Eleven impenetrable particles of unequal masses

Point particles of masses 1, 4, 4, 4, 1, 3, 1, 1, 1, 1 and 4 keep that order in a hard box of length 1. H = −Σ(1/mᵢ)∂ᵢ², and ψ vanishes at every contact, so this is a billiard in an 11-simplex. Bound its ground energy E, in units of π².

Bounds are rounded outwards (lower ones down, upper ones up). Percentages come from the printed bounds.

Equal masses m are free fermions with E = 506/m, and adding mass lowers E, so 253/2 ≤ E ≤ 506.

Let s₀, …, s₁₁ be the gaps. Their product φ is positive, and its local energy Hφ/φ, whose minimum is a lower bound (Barta), is 2/(s₀s₁) + 1/(2s₁s₂) + 1/(2s₂s₃) + 1/(2s₃s₄) + 2/(s₄s₅) + 2/(3s₅s₆) + 2/(s₆s₇) + 2/(s₇s₈) + 2/(s₈s₉) + 2/(s₉s₁₀) + 1/(2s₁₀s₁₁). Apply AM–GM with the weights (8, 2, 4, 3, 7, 3, 6, 5, 5, 6, 4)/53. The resulting monomial is least at s = (8, 10, 6, 7, 10, 10, 9, 11, 10, 11, 10, 4)/106, so π²E ≥ 8×53³/(4⁴·5¹⁰·6¹⁸·7¹⁴·8¹⁸·9¹²·10⁵⁰·11²²·12³·16⁸)^(1/53), or E ≥ 188.5.

Dropping the kinetic energy of every (k + 1)-th particle turns it into a wall that may stand anywhere. A block between walls costs e/length², and by Hölder the blocks together cost at least (Σ∛e)³. Unequal blocks are triangles and tetrahedra, certified by finite elements. Their e and all cube roots are rounded down.

k | frozen particles | blocks' masses and e | cost
1 | 1, 3, 5, 7, 9, 11 | (4) 1/4; (4) 1/4; (3) 1/3; (1) 1; (1) 1 | (0.629 + 0.629 + 0.693 + 1 + 1)³ ≥ 61.67
1 | 2, 4, 6, 8, 10 | (1) 1; (4) 1/4; (1) 1; (1) 1; (1) 1; (4) 1/4 | (1 + 0.629 + 1 + 1 + 1 + 0.629)³ ≥ 145.3
2 | 1, 4, 7, 10 | (4, 4) 5/4; (1, 3) 3.111; (1, 1) 5; (4) 1/4 | (1.077 + 1.459 + 1.709 + 0.629)³ ≥ 115.7
2 | 2, 5, 8, 11 | (1) 1; (4, 4) 5/4; (3, 1) 3.111; (1, 1) 5 | (1 + 1.077 + 1.459 + 1.709)³ ≥ 144.2
2 | 3, 6, 9 | (1, 4) 2.812; (4, 1) 2.812; (1, 1) 5; (1, 4) 2.812 | (1.411 + 1.411 + 1.709 + 1.411)³ ≥ 209.7
3 | 1, 5, 9 | (4, 4, 4) 7/2; (3, 1, 1) 10.12; (1, 4) 2.812 | (1.518 + 2.163 + 1.411)³ ≥ 132.0
3 | 2, 6, 10 | (1) 1; (4, 4, 1) 6.327; (1, 1, 1) 14; (4) 1/4 | (1 + 1.849 + 2.410 + 0.629)³ ≥ 204.1
3 | 3, 7, 11 | (1, 4) 2.812; (4, 1, 3) 6.515; (1, 1, 1) 14 | (1.411 + 1.867 + 2.410)³ ≥ 184.0
3 | 4, 8 | (1, 4, 4) 6.327; (1, 3, 1) 10.83; (1, 1, 4) 9.474 | (1.849 + 2.212 + 2.115)³ ≥ 235.5

Each particle moves in k of its k + 1 rows, so E ≥ 61.67 + 145.3 ≥ 206.9, E ≥ (115.7 + 144.2 + 209.7)/2 ≥ 234.8 and E ≥ (132.0 + 204.1 + 184.0 + 235.5)/3 ≥ 251.8. From above, try Πsᵃ, with a power a for each gap.

gap | adjacent Σ1/m | a | Σ(1/m)/(2a − 1) | mean s
s₀ | 1 | 3/2 | 1/2 | 4/47.5 = 0.084
s₁ | 1 + 1/4 = 5/4 | 3/2 | 5/8 | 4/47.5 = 0.084
s₂ | 1/4 + 1/4 = 1/2 | 5/4 | 1/3 | 3.5/47.5 = 0.074
s₃ | 1/4 + 1/4 = 1/2 | 5/4 | 1/3 | 3.5/47.5 = 0.074
s₄ | 1/4 + 1 = 5/4 | 3/2 | 5/8 | 4/47.5 = 0.084
s₅ | 1 + 1/3 = 4/3 | 3/2 | 2/3 | 4/47.5 = 0.084
s₆ | 1/3 + 1 = 4/3 | 3/2 | 2/3 | 4/47.5 = 0.084
s₇ | 1 + 1 = 2 | 7/4 | 4/5 | 4.5/47.5 = 0.095
s₈ | 1 + 1 = 2 | 7/4 | 4/5 | 4.5/47.5 = 0.095
s₉ | 1 + 1 = 2 | 7/4 | 4/5 | 4.5/47.5 = 0.095
s₁₀ | 1 + 1/4 = 5/4 | 3/2 | 5/8 | 4/47.5 = 0.084
s₁₁ | 1/4 | 1 | 1/4 | 3/47.5 = 0.063

With Σ(2a + 1) = 47.5 and the fourth column's sum, Dirichlet's integral gives π²E ≤ 46.5×45.5×(281/40)/4. A polynomial factor improves on it:

degree | terms | E ≤ | excess over 251.8 | time
0 | 1 | 376.5 | 50% | 8 ms
1 | 12 | 367.0 | 46% | 9 ms
2 | 78 | 342.7 | 36% | 20 ms
3 | 364 | 332.8 | 32% | 0.3 s

So 251.8 ≤ E ≤ 332.8, where the lower bound is that of k = 3. The last trial state has the mean gaps (0.079, 0.084, 0.065, 0.065, 0.085, 0.087, 0.089, 0.102, 0.102, 0.101, 0.087, 0.054).